A donor in a flat parabolic dot

The confinement has ω_x = 0.25 and ω_y = 1. In effective atomic units and without spin, H = ½p² + 0.03125x² + ½y² − 1/r. Enclose E, the lowest level with even parity under x → −x and odd parity under y → −y, in the 2D continuum.

Bounds, including intermediate ones, are rounded outwards (lower ones down, upper ones up). Gaps and percentages come from the printed numbers.

Expanded, H = H₀ − 1/r with H₀ = ½p² + 0.03125x² + ½y². Its normal modes have Ω = 0.25 along x; Ω = 1 along y, with one quantum of 1 for the odd parity. So its spectrum in the sector starts at E₀ = 1.625.

Dropping the harmonic terms leaves the Coulomb level n = 3/2, so E ≥ −2/9. Giving 0.225p² to the attraction puts its level n = 3/2 at −(2/9)/0.45. Then H₀ − 0.225p² starts at 1.625·√0.55 ≥ 1.2051. Together, E ≥ 0.7112. From above, the trial function r e^(−λr) with n, abs(m) = 3/2, 1 has ⟨H⟩ = 0.5λ² − (2/3)λ + (245/128)/λ², and λ = 1.6 gives E ≤ 0.9611.

To prove E ≥ ε, show that H − ε has no negative eigenvalue. For a share t of the kinetic energy, write H − ε = [t(p² + λ²)/2 − 1/r] + W. The bracket is diagonal in the Sturmians, which are Coulomb functions with the common exponent λ and ⟨1/r⟩ = 1. Its entries are tλn − 1, with n = radial nodes + |m| + ½, so only the first few are negative. If W ≥ 0, then W ≥ WP(PWP)⁻¹PW for any projector P (Aronszajn), and with P on a few Sturmians that leaves a finite matrix. For one function φ, with w = ⟨s, Wφ⟩ on each Sturmian s, the determinant changes sign, so that one negative eigenvalue is lifted, if ⟨φ, Wφ⟩ + Σw²/(tλn − 1) < 0. Sturmians left out of a table have w = 0.

Take t = 0.337, λ = 1.8 and ε = 0.775. Then H₀ − 0.1685p² starts at 1.625·√0.663 ≥ 1.3231. That is at least ε + tλ²/2 = 1.32094, so W ≥ 0. For the single Sturmian φ with n, abs(m) = 3/2, 1,
  Wφ = [1.7901/r − 2.395 + 0.03125x² + ½y²]φ.
The table has each operator's element between s and φ at λ = 1. By scaling, w is their sum with the weights −2.395/1.8 ≈ −1.33056, 0.03125/1.8³ ≈ 0.00535837 and 0.5/1.8³ ≈ 0.0857339, plus 1.7901 for s = φ.
s (n, abs(m)) | overlap | x² | y² | w | tλn − 1 | w²/(tλn − 1)
3/2, 1 | 3/2 | 15/8 | 45/8 | 0.2866 | −0.0901 | −0.9116
5/2, 1 | −√3/2 | −15√3/8 | −45√3/8 | 0.2996 | 0.5165 | 0.1738
7/2, 1 | 0 | 15√6/16 | 45√6/16 | 0.6029 | 1.1231 | 0.3236
7/2, 3 | 0 | 21√10/16 | −21√10/16 | −0.3336 | 1.1231 | 0.09909
9/2, 1 | 0 | −3√10/16 | −9√10/16 | −0.1557 | 1.7297 | 0.01402
9/2, 3 | 0 | −3√70/16 | 3√70/16 | 0.1261 | 1.7297 | 0.009193
The last column and ⟨φ, Wφ⟩ = 0.2866 add up to −0.0053 < 0. That lifts the bracket's only negative entry, so E ≥ 0.775.

A mixture φ = Σ c·s does better, at t = 0.33, λ = 1.8 and ε = 0.785. Then H₀ − 0.165p² starts at 1.625·√0.67 ≥ 1.3301. That covers ε + tλ²/2 = 1.3196. With ⟨X⟩ for ⟨s, Xφ⟩ at λ = 1.8,
  w = ⟨s, Wφ⟩ = 1.206·n·c − 2.405⟨1⟩ + 0.03125⟨x²⟩ + 0.5⟨y²⟩.
s (n, abs(m)) | c | ⟨1⟩ | ⟨x²⟩ | ⟨y²⟩ | w | tλn − 1 | w²/(tλn − 1)
3/2, 1 | 15 | 12.981 | 4.9856 | 14.957 | 3.550 | −0.109 | −115.6
5/2, 1 | −1 | −7.8201 | −7.9144 | −23.743 | 3.674 | 0.485 | 27.83
7/2, 1 | −1 | −1.1588 | 3.4514 | 10.354 | 3.851 | 1.079 | 13.74
7/2, 3 | 0 | 0 | 9.824 | −9.824 | −4.605 | 1.079 | 19.65
9/2, 1 | 0 | 1.0758 | 2.2230 | 6.6690 | 0.8167 | 1.673 | 0.40
9/2, 3 | 0 | 0 | −0.5630 | 0.5630 | 0.2639 | 1.673 | 0.042
11/2, 1 | 0 | 0 | −2.457 | −7.372 | −3.763 | 2.267 | 6.246
11/2, 3 | 0 | 0 | −3.552 | 3.552 | 1.665 | 2.267 | 1.223
13/2, 1 | 0 | 0 | 0.60148 | 1.8044 | 0.9210 | 2.861 | 0.30
13/2, 3 | 0 | 0 | 1.1412 | −1.1412 | −0.5349 | 2.861 | 0.10
Here Σ cw = 45.73 and the last column sums to −46.07. Their total is negative, so E ≥ 0.785.

Now P takes all Sturmians with n ≤ N. The upper bound is Rayleigh–Ritz's in the same shells, with its own λ, and both are checked in interval arithmetic.
N | functions | λ | t | lower | upper | gap/binding | seconds, given λ
3/2 | 1 | 1.9 | 0.315 | 0.776 | 0.97 | 0.23 | 0.01
5/2 | 2 | 2.5 | 0.211 | 0.784 | 0.868 | 0.10 | 0.01
7/2 | 4 | 2 | 0.2886 | 0.7932 | 0.815 | 0.026 | 0.01
11/2 | 9 | 2 | 0.2875 | 0.7964 | 0.7996 | 0.0039 | 0.01
15/2 | 16 | 3 | 0.1547 | 0.79782 | 0.79816 | 4.1e-4 | 0.02
21/2 | 30 | 3 | 0.1546 | 0.797951 | 0.7979684 | 2.1e-5 | 0.03
29/2 | 56 | 3 | 0.1546 | 0.79796232 | 0.79796283 | 6.2e-7 | 0.03
The binding energy obeys 0.82703717 ≤ E₀ − E ≤ 0.82703768, and relative gaps use its lower end. The earlier lower bounds fall short of the best upper one by 123% (free atom), 10% (shared kinetic energy), 2.8% (one-function projection) and 1.6% (mixture). For a host like GaN (mass 0.22, permittivity 9.5) the energy unit is 66.3 meV, so this level lies about 54.8 meV below E₀.

Keeping only the lowest angular momenta, at N = 21/2 and the same λ, with t searched afresh:
max abs(m) | its weight in ψ at N = 29/2 (uncertified) | lower | upper
1 | 0.9626 | 0.7908 | 0.847
3 | 0.0353 | 0.79754 | 0.8025
5 | 0.0019 | 0.797905 | 0.79841
7 | 1.2e-4 | 0.797944 | 0.798007

The best Ritz function's moments (uncertified), with the first trial's in brackets, are ⟨1/r⟩ ≈ 0.942 (1.07), ⟨x²⟩ ≈ 0.805 (0.488) and ⟨y²⟩ ≈ 1.22 (1.46).

Varying a factor on the confining frequencies:
factor | E₀ | binding at least | at most
0.3 | 0.4875 | 0.50654 | 0.50655
0.7 | 1.1375 | 0.71079 | 0.71081
1 | 1.625 | 0.82703 | 0.82704
1.4 | 2.275 | 0.95755 | 0.95760

The sector's lowest level of H + gy² is concave in g, and its slope is the mean ⟨y²⟩. So the chords between lower bounds at ±g and E ≤ 0.79796283 enclose that mean.
g | lower at g | lower at −g | mean ≥ | ≤
0.009 | 0.80888774 | 0.78695235 | 1.2138 | 1.2234
0.0009 | 0.79905875 | 0.79686512 | 1.2176 | 1.2197
0.00009 | 0.79807199 | 0.79785260 | 1.212 | 1.225